The best shape of cluster for the spinless model with two repulsions on the square lattice at n = 1/2

Spinless fermions move on an infinite two-dimensional lattice. The bond vectors, in the lattice basis, are of two types:
  α: (1,0), (0,1), with t = 1, V = 4
  β (farther pairs): (1,1), (1,−1), with t = 0, V = 3
Each site has eight bonds.

  H = Σ_bonds [−t T_ij + V q_i q_j],

with T_ij = c†_i c_j + h.c. and q_i = n_i − ½. There are n = 1/2 fermions per site, and e is the ground-state energy per site.

Which of these clusters of five sites gives the highest lower bound on e? Sites are named by position, so 10 is the site at (1,0).
  (a) 00 02 11 21 30
  (b) 00 02 11 21 31
  (c) 01 02 11 20 22
  (d) 01 02 10 12 21
  (e) 00 01 02 11 20
  (f) 00 01 02 10 12
  (g) 01 02 10 11 21
  (h) 01 10 11 12 21
  (i) 00 01 02 10 11

Bounds are rounded outwards (lower ones down, upper ones up), and a tiny safety margin can shift even round values. Gaps come from the printed numbers.

Averaging a ground state over the lattice's symmetries keeps its energy and gives equivalent terms equal means. So if a cluster operator h has the same total coefficient, for each type of term, as one cell of H, then e = ⟨h⟩, which is at least the lowest level λ of h over all sectors of particle number. Particle–hole symmetry makes a chemical potential unnecessary. A cluster's means refer to the lowest state of h, or to a mixture if there are several. A cell has two α bonds and two β bonds, so with the sites numbered as listed, equal weights are:
cluster | bonds | shape | weight of a bond (α, β) | of a site
(a) | α 34, β 13 23 45 | tree | 2, 2/3 | 1/5
(b) | α 34 45, β 13 23 | tree | 1, 1 | 1/5
(c) | α 12 13, β 23 34 35 | triangle, two dangling sites | 1, 2/3 | 1/5
(d) | α 12 24, β 13 14 35 45 | triangle, 4-ring | 1, 1/2 | 1/5
(e) | α 12 23 24, β 14 34 45 | two triangles, one dangling site | 2/3, 2/3 | 1/5
(f) | α 12 14 23 35, β 24 25 | two triangles | 1/2, 1 | 1/5
(g) | α 12 14 34 45, β 13 24 35 | three triangles | 1/2, 2/3 | 1/5
(h) | α 13 23 34 35, β 12 14 25 45 | four triangles | 1/2, 1/2 | 1/5
(i) | α 12 14 23 25 45, β 15 24 35 | five triangles | 2/5, 2/3 | 1/5

Upper bounds come from trial states. Uncorrelated sites, filled at random, have energy 0. A Hartree–Fock state in a doubled cell (densities that differ by up to 0.94 on equivalent sites) gives e ≤ −1.6221. Separate strips holding 17/20 of the bonds, in matrix-product states of bond dimension 50, give e ≤ −1.4138. A gap is the distance from a lower bound to −1.6221, relative to the energy 1.6221 gained over the uncorrelated sites.

N lists the particle numbers in one optimal mixture, with uncertified probabilities.
cluster | equal weights | optimized weights | gap | N | seconds
(a) | −4.5001 | −4.5001 | 177% | 2 (0.50), 3 (0.50) | <0.1
(b) | −4.0689 | −4.0001 | 147% | 2 (0.50), 3 (0.50) | <0.1
(c) | −3.3137 | −2.5001 | 54% | 2 (0.50), 3 (0.50) | <0.1
(d) | −3.0001 | −2.4868 | 53% | 2 (0.50), 3 (0.50) | <0.1
(e) | −2.7818 | −2.3214 | 43% | 2 (0.50), 3 (0.50) | <0.1
(f) | −2.4170 | −2.3493 | 45% | 2 (0.50), 3 (0.50) | <0.1
(g) | −2.4201 | −2.1405 | 32% | 2 (0.50), 3 (0.50) | <0.1
(h) | −2.0888 | −2.0888 | 29% | 2 (0.50), 3 (0.50) | <0.1
(i) | −2.2221 | −1.9186 | 18% | 2 (0.50), 3 (0.50) | <0.1

Cluster (i) is best after optimization, while with equal weights (h) is best. Here a cluster with more bonds always gives the better optimized bound. Reweighting helps (c) most, by 0.8136.

The weights of (a) round to
  h = −2 T_34 + 8 q_3 q_4 + 4(q_1 q_3 + q_2 q_3)/2 + 2 q_4 q_5.
With 0, 1, 2, … fermions the lowest levels are about 3.50, −4.06, −4.500, −4.500, −4.06, 3.50. The proved minimum gives e ≥ −4.5001.

For (i), h is the sum over rows of the coefficient times the average of the operators.
operators | equal share | mean at equal shares (uncertified) | optimized coefficient, rounded
T_ij on α bonds, total −2:
  T_12 | 1/5 | 0.50 | −0.39
  T_14 | 1/5 | 0.04 | −0.28
  T_23 | 1/5 | 0.43 | −0.68
  T_25 | 1/5 | 0.01 | −0.32
  T_45 | 1/5 | 0.60 | −0.33
q_i q_j on α bonds, total 8:
  q_1 q_2 | 1/5 | −0.22 | 2.65
  q_1 q_4 | 1/5 | 0.16 | 1.62
  q_2 q_3 | 1/5 | −0.21 | 0.1
  q_2 q_5 | 1/5 | 0.16 | 2.63
  q_4 q_5 | 1/5 | −0.25 | 1
q_i q_j on β bonds, total 6:
  q_1 q_5 | 1/3 | −0.17 | 1.67
  q_2 q_4 | 1/3 | −0.16 | 3.36
  q_3 q_5 | 1/3 | −0.19 | 0.97
The levels are about 3.50, −1.15, −1.923, −1.923, −1.15, 3.50. The proved minimum gives e ≥ −1.9232. A separate certificate, not shown, has less rounded coefficients, and its own minimum over all particle numbers gives −1.9186. Equal weights let ⟨T_45⟩ exceed ⟨T_25⟩ by 0.59, and the optimum brings both to about 0.41.

The gap 0.2965 of (i) splits among the terms of H by the difference of their uncertified means:
term | coefficient per site | mean in the bound | in the best trial state | part of the gap
T_ij on α bonds | −2 | 0.41131 | 0.11925 | 0.5841
q_i q_j on α bonds | 8 | −0.05761 | −0.00711 | 0.4040
q_i q_j on β bonds | 6 | −0.10584 | −0.22113 | −0.6917
These approximate parts add up to 0.2964.

Two shapes can share H, each adding its own λ. Pairing (i) with (a), (b), (c), (d), (e), (f), (g) or (h) gains nothing at this precision.

Result: −1.9186 ≤ e ≤ −1.6221, a gap of 18%. The lower bound comes from the separate certificate for cluster (i).

With V set to zero, the optimized bounds become (a) −2.0001, (b) −1.4143, (c) −1.4143, (d) −1.4143, (e) −1.1548, (f) −1.3334, (g) −1.1548, (h) −1.0001 and (i) −1.0001, so now (h) and (i) tie for best.